Bottom of the lowest band, from local energies, in a tetragonal lattice with space group P4̄2₁c

A particle in the infinite continuum has H = −∇² + V, where

V = 1.5 C₁ − C₂ − 2 C₃
C₁ = cos x cos z + cos y cos z
C₂ = cos x sin 2z − cos y sin 2z
C₃ = sin x sin y sin 2z

The coordinates are the phases bᵢ·r of the cell's reciprocal basis, so ∇² = ∂x² + ∂y² + 0.25∂z², with energies in units of ħ²b₁²/2m. Reciprocal vectors G = (h, j, l) have integer entries, and |G|² = h² + j² + 0.25l². Bound the least energy E₀, which is measured from V's mean.

Bounds are rounded outwards (lower ones down, upper ones up). Percentages come from the printed numbers.

Term by term V ≥ −(1.5×2 + 1×2 + 2×1) = −7, and subdividing the cell proves V ≥ v = −3.01. To improve on E₀ ≥ −3.01, write H = (∇ + ∇S)†·(∇ + ∇S) + ε, with S real and periodic. Here ε = V + ∇²S − |∇S|² is the local energy of exp(−S). The first term is nonnegative and annihilates exp(−S), so min ε ≤ E₀ ≤ max ε (Barta).

Build S from C₁, C₂ and C₃. Each symmetrized wave C below has −∇²C = tC, so its coefficient in ∇Cᵢ·∇Cⱼ is that in CᵢCⱼ times (tᵢ + tⱼ − t)/2.

wave | t | size at most
C₁ | 1.25 | 2
C₂ | 2 | 2
C₃ | 3 | 1
C₄ = cos 2z | 1 | 1
C₅ = cos x cos y | 2 | 1
C₆ = cos x cos y cos 2z | 3 | 1
C₇ = cos 2x + cos 2y | 4 | 2
C₈ = cos 4z | 4 | 1
C₉ = cos 2x sin z − cos 2y sin z | 4.25 | 2
C₁₀ = sin 2x sin y − sin x sin 2y | 5 | 2
C₁₁ = cos 2x cos 2z + cos 2y cos 2z | 5 | 2
C₁₂ = sin 2x sin y sin z + sin x sin 2y sin z | 5.25 | 2
C₁₃ = cos x cos y cos 4z | 6 | 1
C₁₄ = cos 2x sin 3z − cos 2y sin 3z | 6.25 | 2
C₁₅ = sin 2x sin y sin 3z + sin x sin 2y sin 3z | 7.25 | 2
C₁₆ = cos 2x cos 2y | 8 | 1
C₁₇ = cos 2x cos 4z + cos 2y cos 4z | 8 | 2
C₁₈ = sin 2x sin y cos 4z − sin x sin 2y cos 4z | 9 | 2
C₁₉ = cos 2x cos 2y cos 4z | 12 | 1

C₁² = 1/2 + (1/2) C₄ + C₅ + C₆ + (1/4) C₇ + (1/4) C₁₁, so |∇C₁|² = 5/8 + (3/8) C₄ + (1/4) C₅ − (1/4) C₆ − (3/16) C₇ − (5/16) C₁₁
C₁C₂ = (1/4) C₉ + (1/4) C₁₄, so ∇C₁·∇C₂ = −(1/8) C₉ − (3/8) C₁₄
C₁C₃ = (1/4) C₁₂ + (1/4) C₁₅, so ∇C₁·∇C₃ = −(1/8) C₁₂ − (3/8) C₁₅
C₂² = 1/2 − C₅ + (1/4) C₇ − (1/2) C₈ + C₁₃ − (1/4) C₁₇, so |∇C₂|² = 1 − C₅ − C₁₃ + (1/2) C₁₇
C₂C₃ = (1/4) C₁₀ − (1/4) C₁₈, so ∇C₂·∇C₃ = (1/2) C₁₈
C₃² = 1/8 − (1/8) C₇ − (1/8) C₈ + (1/8) C₁₆ + (1/8) C₁₇ − (1/8) C₁₉, so |∇C₃|² = 3/8 − (1/8) C₇ − (1/8) C₈ − (1/8) C₁₆ − (1/8) C₁₇ + (3/8) C₁₉

For S = s₁C₁ + s₂C₂ + s₃C₃, ε has mean −0.625 s₁² − s₂² − 0.375 s₃², and its terms include C₁ times 1.5 − 1.25 s₁, C₂ times −1 − 2 s₂ and C₃ times −2 − 3 s₃.

The coefficients 1.2, −0.5 and −2/3 would make ∇²S cancel V. Tuned for a term-by-term estimate, S = 0.13 C₁ − 0.33 C₂ − 0.66 C₃ gives
ε = −0.2828125 + 1.3375 C₁ − 0.34 C₂ − 0.02 C₃ − 0.0063375 C₄ + 0.104675 C₅ + 0.004225 C₆ + 0.05761875 C₇ + 0.05445 C₈ − 0.010725 C₉ + 0.00528125 C₁₁ − 0.02145 C₁₂ + 0.1089 C₁₃ − 0.032175 C₁₄ − 0.06435 C₁₅ + 0.05445 C₁₆ − 0.2178 C₁₈ − 0.16335 C₁₉.
The waves add up to at most 4.691 in size, so E₀ ≥ −4.98, which is no better than v.

Tuned for the true minimum, S = 0.63 C₁ − 0.24 C₂ − 0.42 C₃ gives
ε = −0.3718125 + 0.7125 C₁ − 0.52 C₂ − 0.74 C₃ − 0.1488375 C₄ − 0.041625 C₅ + 0.099225 C₆ + 0.09646875 C₇ + 0.02205 C₈ − 0.0378 C₉ + 0.12403125 C₁₁ − 0.06615 C₁₂ + 0.0576 C₁₃ − 0.1134 C₁₄ − 0.19845 C₁₅ + 0.02205 C₁₆ − 0.00675 C₁₇ − 0.1008 C₁₈ − 0.06615 C₁₉.
At (0, 0, π), ε ≈ −1.43, and subdivision proves −1.49 ≤ ε ≤ 1.5 everywhere.

Since min ε is concave in S, it can be maximized numerically, and then proved by subdivision. The listed waves join S in order of their terms' sizes in the last ε above. The shortfall is measured from the upper end of −1.0856 ≤ E₀ ≤ −1.0855, which Ritz's method and a Schur complement give in 494 fully symmetric functions (the ground state is positive, so it has that symmetry).

waves in S | rounded coefficients of C₁, C₂, C₃ | E₀ ≥ | relative shortfall | time
C₁, C₂ and C₃ | 0.63, −0.24, −0.42 | −1.486 | 37% | 0.6 s
+ C₁₁, C₁₅ | 0.77, −0.25, −0.54 | −1.357 | 25% | 2.6 s
+ C₇, C₁₄, C₁₈ | 0.82, −0.33, −0.52 | −1.296 | 19% | 0.9 s
+ C₄, C₆, C₉, C₁₂, C₁₉ | 0.83, −0.31, −0.52 | −1.235 | 14% | 1.1 s
+ C₅, C₈, C₁₀, C₁₃, C₁₆, C₁₇ | 0.84, −0.32, −0.52 | −1.189 | 9.5% | 1.3 s
+ 19 more from the previous row's ε | 0.91, −0.35, −0.54 | −1.143 | 5.3% | 2.2 s

Add one wave to C₁, C₂ and C₃ and optimize again, for six of the 16 others. C₄ with a rounded coefficient of −0.12 gives E₀ ≥ −1.424 (removing 15% of the shortfall), C₇ with 0.023 gives −1.451 (8.7%), C₁₁ with 0.017 gives −1.464 (5.5%), C₁₄ with −0.014 gives −1.475 (2.7%) and C₁₅ with −0.010 gives −1.455 (7.7%). C₁₈ removes little or nothing.

Second-order perturbation theory gives −1.5²×(1/2)/1.25 − 1²×(1/2)/2 − 2²×(1/8)/3 ≈ −1.317, which is provably too low, by about 21% of |E₀|.